Exactly solvable pieces for the spin-3/2 Heisenberg model on a modulated simple cubic lattice, J = (1/2, 1/2, 1, 3/4)

Spins 3/2 sit on an infinite simple cubic lattice with a periodic pattern of couplings. Its 3D cell has six sites (A1 to A6), and A3(0,−1,0) is A3 shifted by (0,−1,0) cells. Each cell's 18 bonds form four symmetry classes:
class 1, J₁ = 1/2: A1–A2, A3–A4, A5–A6 (making dimers)
class 2, J₂ = 1/2: A1–A3(0,−1,0), A2–A5(1,−1,0), A4–A6(1,0,−1) (making dimers)
class 3, J₃ = 1: A1–A2(1,0,0), A1–A2(1,−1,0), A3–A4(0,−1,0), A3–A4(1,−1,0), A5–A6(−1,0,0), A5–A6(0,−1,0) (making chains)
class 4, J₄ = 3/4: A1–A3, A1–A3(1,−1,0), A2–A5, A2–A5(1,0,0), A4–A6(0,0,−1), A4–A6(0,1,−1) (making chains)
H = Σ J Sᵢ·Sⱼ counts each bond once, with ħ = 1. Bound the ground-state energy per site, e.

Decimal bounds are rounded outwards (lower ones down, upper ones up). Gaps and percentages come from the printed numbers.

Let cₖ be the mean of ⟨S·S⟩ over class k. The classes have 1/2, 1/2, 1 and 1 bonds per site, so e = (1/4)c₁ + (1/4)c₂ + c₃ + (3/4)c₄. An operator inequality on a small piece, averaged over its symmetry copies, constrains c₁, c₂, c₃ and c₄ in any state. Minimizing e under such constraints gives a lower bound. A piece's sites are numbered as listed, and a sum of spins shares its letter with its quantum number.

Single bonds allow −15/4 ≤ c₁, c₂, c₃, c₄ ≤ 9/4, so e ≥ −135/16, with the optimum c = (−15/4, −15/4, −15/4, −15/4).

Stars.
(a) On the four-arm star {A1, A3, A2(1,0,0), A3(0,−1,0), A2(1,−1,0)}, K = S₂+S₃+S₄+S₅ and T = S₁+K give S₁·K = (1/2)T(T+1) − (1/2)K(K+1) − 15/8, with minimum −21/2 at (K, T) = (6, 9/2) (next −9 at (5, 7/2), then −15/2 at (4, 5/2)). Its bonds 1–4 (class 2), 1–3, 1–5 (class 3) and 1–2 (class 4) give c₂ + 2c₃ + c₄ ≥ −21/2, which the last optimum's −15 violates.
(b) On the five-arm star {A1, A2, A3, A2(1,0,0), A2(1,−1,0), A3(1,−1,0)}, K = S₂+…+S₆ and T = S₁+K give S₁·K = (1/2)T(T+1) − (1/2)K(K+1) − 15/8, with minimum −51/4 at (K, T) = (15/2, 6) (next −45/4 at (13/2, 5), then −39/4 at (11/2, 4)). Its bonds 1–2 (class 1), 1–4, 1–5 (class 3) and 1–3, 1–6 (class 4) give c₁ + 2c₃ + 2c₄ ≥ −51/4, which the last optimum's −75/4 violates.
By (a) and (b), e = (1/4)(c₂ + 2c₃ + c₄) + (1/4)(c₁ + 2c₃ + 2c₄) ≥ −21/8 − 51/16 = −93/16, now at c = (−9/4, −9/4, −3, −9/4).

Complete multipartite pieces.
(c) On the square {A1, A1(0,1,0), A3, A2(1,0,0)} (opposite corners first), K = S₁+S₂, L = S₃+S₄ and T = K+L give K·L = (1/2)T(T+1) − (1/2)L(L+1) − (1/2)K(K+1), with minimum −12 at (K, L, T) = (3, 3, 0) (next −11 at (3, 3, 1)). Its bonds 2–3 (class 2), 1–4, 2–4 (class 3) and 1–3 (class 4) give c₂ + 2c₃ + c₄ ≥ −12, which the last optimum's −21/2 satisfies.
They gain nothing, as c = (−9/4, −9/4, −3, −9/4) still satisfies all 3 inequalities kept for these pieces. The others are c₁ + c₂ + c₃ + c₄ ≥ −12, from equal weights on the square {A1, A1(1,0,0), A2(1,0,0), A3(1,−1,0)} (opposite corners first); and c₁ + c₃ + 2c₄ ≥ −12, from equal weights on the square {A1, A5(1,0,0), A2, A2(1,0,0)} (opposite corners first).

Trial states give upper bounds.
Put A2, A3 and A6 down and A1, A4 and A5 up in every cell. Then 3 of 3, 3 of 3, 6 of 6 and 6 of 6 bonds are antiparallel, so c = (−9/4, −9/4, −9/4, −9/4) and e ≤ −81/16 = −5.0625.
On each antiparallel bond, with i up and j down, now apply exp(−2iθ SˣᵢSʸⱼ), and write s = sin θ, u = cos θ. These gates commute, and a partner of spin S shortens a site's mean spin by u^(2S). Summing 2S over a site's partners gives m = 18. With g = uᵐ⁻¹, a gated bond's ⟨S·S⟩ is multiplied by gᵢgⱼ + s(gᵢ + gⱼ):
  c₁ = −(9/4)u³⁴ − (9/2)su¹⁷
  c₂ = −(9/4)u³⁴ − (9/2)su¹⁷
  c₃ = −(9/4)u³⁴ − (9/2)su¹⁷
  c₄ = −(9/4)u³⁴ − (9/2)su¹⁷
At s = 0.06, c ≈ (−2.3780, −2.3780, −2.3780, −2.3780) and e ≤ −5.3505.

Each row keeps the pieces above it, except in the last column. Gaps run from the exact fractions above to the −5.3505 of the gated state, relative to its magnitude.
pieces added | inequalities kept for these pieces (the strongest for each left side) | e ≥ | gap | e ≥ from these and single bonds
single bonds | 8 | −8.4375 | 58% | −8.4375
stars | 28 | −5.8125 | 8.6% | −5.8125
complete multipartite pieces | 3 | −5.8125 | 8.6% | −6.9375
The last column also rests on:
  for complete multipartite pieces, e = (1/4)c₃ + (1/4)(c₂ + 2c₃ + c₄) + (1/4)(c₁ + c₃ + 2c₄) ≥ −15/16 − 3 − 3 = −111/16
Of the inequalities kept in all rows together, 26 aren't printed above, as no bound in the table needs them.

So −5.8125 ≤ e ≤ −5.3505. The gated state leaves slack 0.9880 in (a) and 0.8600 in (b). Multiplied by 1/4 and 1/4, that is 53% and 47% of the gap of 0.4620. With e ≤ −5.3505, single bonds and the lettered inequalities force c₃ ≤ −0.663; c₄ ≤ 0.174.

Varying J₁ alone also uses:
  c₁ + 2c₃ ≥ −33/4, from equal weights on the three-arm star {A1, A2, A2(1,0,0), A2(1,−1,0)}
  2c₃ + 2c₄ ≥ −21/2, from equal weights on the four-arm star {A1, A3, A2(1,0,0), A2(1,−1,0), A3(1,−1,0)}
  c₁ + c₂ + 2c₃ + 2c₄ ≥ −15, from equal weights on the six-arm star {A1, A2, A3, A2(1,0,0), A3(0,−1,0), A2(1,−1,0), A3(1,−1,0)}
The bound is then a broken line:
J₁ | optimal c | e ≥
0 to 1 | (−9/4, −9/4, −3, −9/4) | −21/4 − (9/8)J₁
1 to 2 | (−15/4, −9/4, −9/4, −9/4) | −9/2 − (15/8)J₁